Lattice gas on the bcc lattice, with a hard core, V₃, V₄ and V₆

The infinite bcc lattice consists of the integer points (x, y, z) with all three coordinates even or all odd, with metric R² = x² + y² + z². Each site has an occupation n = 0 or 1, and H = Σ V nᵢnⱼ, counting each pair once, with couplings labelled by symmetry class. No two particles may form a pair of class 1 or 2.

class | R² | example | pairs per site
1 | 3 | (0,0,0) to (1,1,1) | 4
2 | 4 | (0,0,0) to (2,0,0) | 3
3 | 8 | (0,0,0) to (2,2,0) | 6
4 | 11 | (0,0,0) to (3,1,1) | 12
6 | 16 | (0,0,0) to (4,0,0) | 3

Bound the least energy per site E₀ at each density θ from 0 to close packing, for (V₃, V₄, V₆) = (20, 16, −1), (6, 3, 2), (20, 11, 4) and (12, 1, −8).

With spatial averages θ = ⟨n⟩ and P = ⟨nᵢnⱼ⟩, the energy per site is E = 6V₃P₃ + 12V₄P₄ + 3V₆P₆. An inequality that holds in every state of a small cluster can be averaged over all the cluster's symmetry images. That makes it a linear constraint on these moments in any configuration, periodic or not. Below, a, b, c, … are the values on a cluster's sites, in order, and brackets give the classes of their pairs. Coexisting domains of two structures attain the chord between their points (θ, E). Kanamori's method proves a chord to be E₀ by writing E minus the chord as a sum of nonnegative terms.

For (20, 16, −1), E = 120P₃ + 192P₄ − 3P₆. A search of periodic cells suggests these structures, with moments (θ, P₃, P₄, P₆):
I: the empty lattice; (0, 0, 0, 0); E = 0
II: particles only at (0,0,0), with periods (2,2,2), (2,−2,2), (−2,2,2) (8-site cell, space group Im-3m); (1/8, 0, 0, 1/8); E = −3/8
III: particles only where x + y + z ≡ 0 mod 4 (4-site cell, D0₃ order); (1/4, 1/4, 0, 1/4); E = 117/4

On the tetrahedron a (0,0,0), b (4,0,0), c (1,−1,1), d (1,1,1) [ac, ad, cd excluded; bc, bd in class 4; ab in 6], the integer N = a−b+c+d has ⟨N⟩ = 2θ and ⟨N²⟩ = 4θ − 4P₄ − 2P₆, so N(N−1) ≥ 0 gives L₁ = θ − 2P₄ − P₆ ≥ 0.
Chord I–II is exact, as E + 3θ = 3L₁ + 120P₃ + 198P₄ ≥ 0.
On the 8-site cluster a (−1,1,−1), b (1,1,−1), c (0,0,0), d (2,0,0), e (0,2,0), f (2,2,0), g (−1,1,1), k (1,1,1) [ab, ac, ae, ag, bc, bd, be, bf, bk, cd, ce, cg, ck, df, dk, ef, eg, ek, fk, gk excluded; ak, bg, cf, de in 3; ad, af, dg, fg in 4], N = a+b+c+d+e+f+g+k has ⟨N⟩ = 8θ and ⟨N²⟩ = 8θ + 8P₃ + 8P₄, so (N−1)(N−2) ≥ 0 gives L₂ = 1 − 8θ + 4P₃ + 4P₄ ≥ 0.
Chord II–III is exact, as E − (237θ − 30) = 3L₁ + 30L₂ + 78P₄ ≥ 0.
On (−2,0,0), (2,0,0), (0,2,0) [ac, bc in 3; ab in 6], (a+b−c)(a+b−c−1) ≥ 0 gives L₃ = θ − 2P₃ + P₆ ≥ 0.
Also 1/4 − θ = (1/2)L₁ + (1/4)L₂ + (1/2)L₃, so III is close-packed.

So at chemical potential μ the ground state has θ = 1/8 for −3 < μ < 237. A linear program at fixed θ also bounds E₀, starting from the range that the one-site moment leaves each term alone (Fréchet's inequalities). The table gives its bound at the θ of II and III as larger clusters are admitted, and the worst gap there, relative to |E| = 117/4 of III.

θ | 1/8 | 1/4 | gap
each term alone (Fréchet) | −3/8 | −3/4 | 103%
plus L on ≤ 3 sites | −3/8 | −3/4 | 103%
plus L on ≤ 4 sites | −3/8 | −3/4 | 103%
plus L on ≤ 8 sites | −3/8 | 117/4 | 0

For (6, 3, 2), E = 36P₃ + 36P₄ + 6P₆. The candidates are:
I: θ = 0, E = 0
IV: particles only where 4x + y + 2z ≡ 0 mod 14 (14-site cell, space group R-3); (1/14, 0, 0, 0); E = 0
II: θ = 1/8, E = 3/4
V: particles only where x − 4y + z ≡ 0 mod 12 (6-site cell, space group C2/m); (1/6, 1/36, 1/18, 0); E = 3
VI: particles only where x + y + z ≡ 0 mod 5 (5-site cell, space group R-3m); (1/5, 1/10, 1/20, 0); E = 27/5
III: θ = 1/4, E = 21/2

Chord I–IV is exact, as E = 36P₃ + 36P₄ + 6P₆ ≥ 0.
On a (1,1,−1), b (0,0,0), c (2,0,0), d (0,2,0), e (2,2,0), f (−1,−1,1), g (1,−1,1), k (−1,1,1), l (1,1,1), m (3,1,1), o (1,3,1), p (0,0,2), r (2,0,2), s (0,2,2), t (2,2,2), u (1,1,3), add these lines, whose means follow the arrows:
  2f − (a + b + c + d + e + g + k + l + m + o + p + r + s + t + u) → −13θ
  ag + ak + am + ao + be + br + bs + cd + cp + ct + dp + dt + er + es + gk + gm + gu + ko + ku + mo + mu + ou + pt + rs − 2fl → 22P₃
  ap + ar + as + at + bm + bo + bu + ck + co + cu + dg + dm + du + eg + ek + eu + gs + gt + kr + kt + mp + ms + op + or → 24P₄
  3au + go + km → 5P₆
  bt + cs + dr + ep − 2(af + fu) → 0, in a further class 5, with R² = 12
Over 216 allowed states the least sum is −1, so L₄ = 1 − 13θ + 22P₃ + 24P₄ + 5P₆ ≥ 0.
Chord IV–II is not proved: E − (14θ − 14/13) = (14/13)L₄ + (160/13)P₃ + (132/13)P₄ + (8/13)P₆ ≥ 0 falls 1/13 short, at moments (1/13, 0, 0, 0) for which no structure was found.
On a (1,1,−1), b (0,0,0), c (2,0,0), d (0,2,0), e (2,2,0), f (1,−1,1), g (−1,1,1), k (1,1,1), l (3,1,1), m (1,3,1), o (0,0,2), p (2,0,2), r (0,2,2), s (2,2,2), t (1,1,3), add:
  −6(b + c + d + e + o + p + r + s) − 8(a + f + g + l + m + t) − 12k → −108θ
  4(af + ag + al + am + fg + fl + ft + gm + gt + lm + lt + mt) + 2(be + bp + br + cd + co + cs + do + ds + ep + er + os + pr) → 72P₃
  3(ao + ap + ar + as + bl + bm + bt + cg + cm + ct + df + dl + dt + ef + eg + et + fr + fs + gp + gs + lo + lr + mo + mp) → 72P₄
  4(at + fm + gl) → 12P₆
Over 167 allowed states the least sum is −12, so L₅ = 1 − 9θ + 6P₃ + 6P₄ + P₆ ≥ 0.
Chord II–V is exact, as E − (54θ − 6) = 6L₅ ≥ 0.
Chord V–VI is exact, as E − (72θ − 9) = 9L₂ + 6P₆ ≥ 0.
On the tetrahedron a (1,1,−1), b (0,0,0), c (0,2,0), d (3,1,1) [ab, ac, bc excluded; ad in 3; bd, cd in 4], N = a+b+c−d has ⟨N⟩ = 2θ and ⟨N²⟩ = 4θ − 2P₃ − 4P₄, so N(N−1) ≥ 0 gives L₆ = θ − P₃ − 2P₄ ≥ 0.
Chord VI–III is exact, as E − (102θ − 15) = 15L₂ + 6L₃ + 12L₆ ≥ 0.
So θ = 1/6 for 54 < μ < 72 and θ = 1/5 for 72 < μ < 102. This leaves out the structures next to an unproved chord. At θ = 1/4 the linear program's bound, with Fréchet's inequalities always kept, drops from 21/2 to 15/2 without L₂, 9 without L₃ and 9 without L₆. No other single L matters there.

For (20, 11, 4), E = 120P₃ + 132P₄ + 12P₆. The candidates are:
I: θ = 0, E = 0
IV: θ = 1/14, E = 0
II: θ = 1/8, E = 3/2
VII: particles only where x + y + z ≡ 0 mod 6 (6-site cell, space group P-3m1); (1/6, 1/12, 0, 0); E = 10
VI: θ = 1/5, E = 93/5
III: θ = 1/4, E = 33

Chord I–IV is exact, as E = 120P₃ + 132P₄ + 12P₆ ≥ 0.
Chord IV–II is not proved: E − (28θ − 28/13) = (28/13)L₄ + (944/13)P₃ + (1044/13)P₄ + (16/13)P₆ ≥ 0 falls 2/13 short, at moments (1/13, 0, 0, 0) for which no structure was found.
Chord II–VII is exact, as E − (204θ − 24) = 12L₂ + 12L₅ + 12P₄ ≥ 0.
Chord VII–VI is exact, as E − (258θ − 33) = 33L₂ + 6L₃ + 6P₆ ≥ 0.
Chord VI–III is exact, as E − (288θ − 39) = 39L₂ + 12L₃ + 12L₆ ≥ 0.
So θ = 1/6 for 204 < μ < 258 and θ = 1/5 for 258 < μ < 288. This leaves out the structures next to an unproved chord. At θ = 1/4 the linear program's bound drops from 33 to 23 without L₂, 30 without L₃ and 63/2 without L₆. No other single L matters there.

For (12, 1, −8), E = 72P₃ + 12P₄ − 24P₆. The candidates are:
I: θ = 0, E = 0
II: θ = 1/8, E = −3
VIII: particles only where 3x + 3y + 2z ≡ 0 mod 12 (6-site cell, space group Cmmm); (1/6, 1/18, 1/36, 1/9); E = 5/3
III: θ = 1/4, E = 12

Chord I–II is exact, as E + 24θ = 24L₁ + 72P₃ + 60P₄ ≥ 0.
On a (0,0,−2), b (2,0,−2), c (1,1,−1), d (0,−2,0), e (2,−2,0), f (0,0,0), g (0,2,0), k (2,2,0), l (1,−1,1), m (−1,1,1), o (1,1,1), p (3,1,1), r (0,0,2), s (2,0,2), add:
  2p + a + b + d + e → 6θ
  cm + lm → 2P₃
  −(al + am + ao + bl + bo + bp + cd + ce + dm + do + eo + ep + gp + pr) − 2fp → −16P₄
  −(ar + bs + dg + ek) − 2mp → −6P₆
Over 243 allowed states the least sum is 0, so L₇ = 3θ + P₃ − 8P₄ − 3P₆ ≥ 0.
Chord II–VIII is exact, as E − (112θ − 17) = 12L₁ + 17L₂ + 4L₇ ≥ 0.
On a (0,0,−2), b (1,−1,−1), c (−1,1,−1), d (1,1,−1), e (0,−2,0), f (−2,0,0), g (0,0,0), k (2,0,0), l (0,2,0), m (2,2,0), o (−1,−1,1), p (1,−1,1), r (−1,1,1), s (1,1,1), t (3,1,1), u (1,3,1), v (0,0,2), w (2,0,2), β (0,2,2), γ (1,1,3), add:
  2(a + d + e + f + k + l + p + r + t + u + v + γ) + b + c + m + o + w + β → 30θ
  −(bs + cs + gm + gw + gβ + os) → −6P₃
  −2(ap + ar + as + bl + bv + ck + cv + de + df + dw + dβ + er + es + fp + fs + gt + gu + gγ + ko + ku + kγ + lo + lt + lγ + mp + mr + pβ + rw + tv + uv) − 4(dv + kr + lp) → −72P₄
  −4(av + dγ + el + fk + pu + rt) → −24P₆
  am + bt + cu + ew + fβ + oγ − (br + cp + do + kβ + lw + mv) → 0, in class 5
  at + au + et + eγ + fu + fγ − 2(bβ + cw + mo) → 0, in a further class 7, with R² = 19
Over 934 allowed states the least sum is 0, so L₈ = 5θ − P₃ − 12P₄ − 4P₆ ≥ 0.
Chord VIII–III is exact, as E − (124θ − 19) = 8L₁ + 19L₂ + 4L₈ ≥ 0.
So θ = 1/8 for −24 < μ < 112 and θ = 1/6 for 112 < μ < 124. At θ = 1/4 the linear program's bound drops from 12 to 6 without L₂. No other single L matters there.

The searches whose results were kept took 0.5 s, with candidate clusters and inequalities already listed.